Free energy of the spin-½ XY ferromagnet in a field on the triangular lattice at T = 4

The infinite triangular lattice has a site at each integer (x,y). Bonds join sites that differ by (1,0), (0,1) or (1,−1). Each site has Pauli matrices X, Y, Z, and H is the sum of −XᵢXⱼ − YᵢYⱼ over bonds and −Zᵢ over sites. Bound f = −T ln tr e^(−H/T) per site.

Bounds are rounded outwards (lower ones down, upper ones up). Gaps and their scale Δ come from the printed numbers, and Δ is rounded up.

Cover the lattice with copies of a tile of N sites. The product of their Gibbs states gives Nf ≤ −T ln tr e^(−H_tile/T) + ⟨cut bonds⟩ (Gibbs–Bogoliubov). For a lower bound, put bonds related by H's symmetries in one class, and divide each coupling in the tile by the share of its class that the tiles keep. H is then the mean of that tiling's symmetric images, and as f is concave in H, Nf is at least the scaled tile's free energy.

The tile 1 = (0,−1), 2 = (0,0), repeated by (1,0) and (0,2), has these levels, with Sᶻ = ΣZᵢ/2.
Sᶻ = 0: on ↑↓, ↓↑, [0, −2; −2, 0] gives −2, 2
Sᶻ = ±1: 0
These are without the field, which adds −2 Sᶻ.
The trace is 2e^(1/2) + 2e^(−1/2) ≈ 4.5105, and the cut bonds average zero, so f ≤ −3.0128. Scaling 1–2 by 6 makes the trace e^(3) + e^(1/2) + e^(−1/2) + e^(−3) ≈ 22.39, so f ≥ −6.2173.

The tile 1 = (0,0), 2 = (1,0), 3 = (0,1), repeated by (3,0) and (1,1), has these levels.
Sᶻ = ±1/2: on ↑↑↓, ↑↓↑, ↓↑↑, [0, −2, −2; −2, 0, −2; −2, −2, 0] gives −4, 2 (×2)
Sᶻ = ±3/2: 0
These are without the field, which adds −2 Sᶻ.
The trace is e^(5/4) + 2e^(3/4) + 2e^(−1/4) + 3e^(−3/4) ≈ 10.699, so f ≤ −3.1602. Scaling 1–2, 1–3, 2–3 by 3 makes the trace e^(13/4) + e^(11/4) + e^(3/4) + e^(−3/4) + 2e^(−5/4) + 2e^(−7/4) ≈ 44.943, so f ≥ −5.0739.

The tile 1 = (0,−1), 2 = (1,−1), 3 = (−1,0), 4 = (0,0), repeated by (2,0) and (0,2), has these levels.
Sᶻ = 0: on ↑↑↓↓, ↑↓↑↓, ↑↓↓↑, ↓↑↑↓, ↓↑↓↑, ↓↓↑↑, [0, 0, −2, −2, −2, 0; 0, 0, −2, −2, 0, −2; −2, −2, 0, 0, −2, −2; −2, −2, 0, 0, −2, −2; −2, 0, −2, −2, 0, 0; 0, −2, −2, −2, 0, 0] gives −1 − √33, −2, 0, 2 (×2), −1 + √33
Sᶻ = ±1: on ↑↑↑↓, ↑↑↓↑, ↑↓↑↑, ↓↑↑↑, [0, −2, −2, −2; −2, 0, 0, −2; −2, 0, 0, −2; −2, −2, −2, 0] gives −1 − √17, 0, 2, −1 + √17
Sᶻ = ±2: 0
These are without the field, which adds −2 Sᶻ.
The trace is e^(1.78) + e^(1.69) + e^(1) + e^(0.78) + 2e^(1/2) + … ≈ 25.426, so f ≤ −3.2357. Scaling 1–2, 1–3, 1–4, 2–4, 3–4 by 12/5 makes the trace e^(4.05) + e^(3.57) + e^(2.57) + e^(6/5) + e^(1) + … ≈ 117.33, so f ≥ −4.7650.

These are the bounds from the most compact tiles found, with times that leave out that search.
N | bonds kept | f ≥ | f ≤ | time
2 | 1 of 6 | −6.2173 | −3.0128 | <0.01 s
3 | 3 of 9 | −5.0739 | −3.1602 | <0.01 s
4 | 5 of 12 | −4.7650 | −3.2357 | 0.01 s
5 | 7 of 15 | −4.6079 | −3.2803 | 0.01 s
6 | 9 of 18 | −4.5183 | −3.3101 | 0.03 s
7 | 12 of 21 | −4.3809 | −3.3806 | 0.03 s
8 | 14 of 24 | −4.3489 | −3.3901 | 0.03 s
9 | 16 of 27 | −4.3250 | −3.3976 | 0.08 s
10 | 19 of 30 | −4.2607 | −3.4384 | 0.2 s
11 | 21 of 33 | −4.2510 | −3.4401 | 0.6 s
12 | 24 of 36 | −4.2057 | −3.4706 | 2 s

Now order the sites by y, then x. Give each a shield, a few earlier sites, and let h be its bonds to earlier sites plus its field. By strong subadditivity, f is at least the mean over sites of ⟨h⟩ − T[S(site and shield) − S(shield)]. Each term alone is at least −T ln λmax(R), where R is e^(−h/T) traced over the site.
(0,0) has the earlier neighbours (−1,0), (1,−1), (0,−1), and R has eigenvalues 2.181 (×2), 2.202 (×2), 2.433, 2.499, 3.003, 3.026. Its shield then grows by (2,−1), (3,−1), (−2,0).
So −4 ln(3.026) gives f ≥ −4.43. The Markov entropy decomposition instead minimizes that mean over density matrices that agree wherever their images under H's symmetries overlap, with shields grown to k sites. Its gap to the best tiling's f ≤ −3.4706 is given relative to Δ = 1.09, the most that the best lower bound lets f lie below −T ln 2.
k | unknown averages | f ≥ | gap/Δ | time
3 | 17 | −4.0458 | 53% | 0.1 s
4 | 109 | −3.9219 | 41% | 0.4 s
5 | 475 | −3.8881 | 38% | 2 s
6 | 1615 | −3.8605 | 36% | 37 s

These are some uncertified averages in the density matrices that attain those bounds, with a dash where none of them holds the sites.
average | k = 3 | k = 4 | k = 6
⟨XX⟩ on (0,0), (1,0) | 0.395 | 0.378 | 0.359
⟨Z⟩ on (0,0) | 0.151 | 0.155 | 0.159
⟨XX⟩ on (0,0), (2,−1) | 0.561 | 0.338 | 0.248
⟨XX⟩ on (−1,0), (2,−1) | – | 0.471 | 0.247
⟨XX⟩ on (0,−1), (2,−1) | – | 0.475 | 0.234

For comparison, the high-temperature series −T ln 2 − (7/2)T⁻¹ − 4T⁻² + (31/12)T⁻³ is no bound. It is set beside the bounds on f here.
T | k = 4 ≥ | tiles ≤ | series
16 | −11.327 | −11.254 | −11.324
8 | −6.058 | −5.885 | −6.040
4 | −3.922 | −3.470 | −3.857
2 | −3.501 | −2.651 | −3.813
1 | −3.529 | −2.468 | −5.610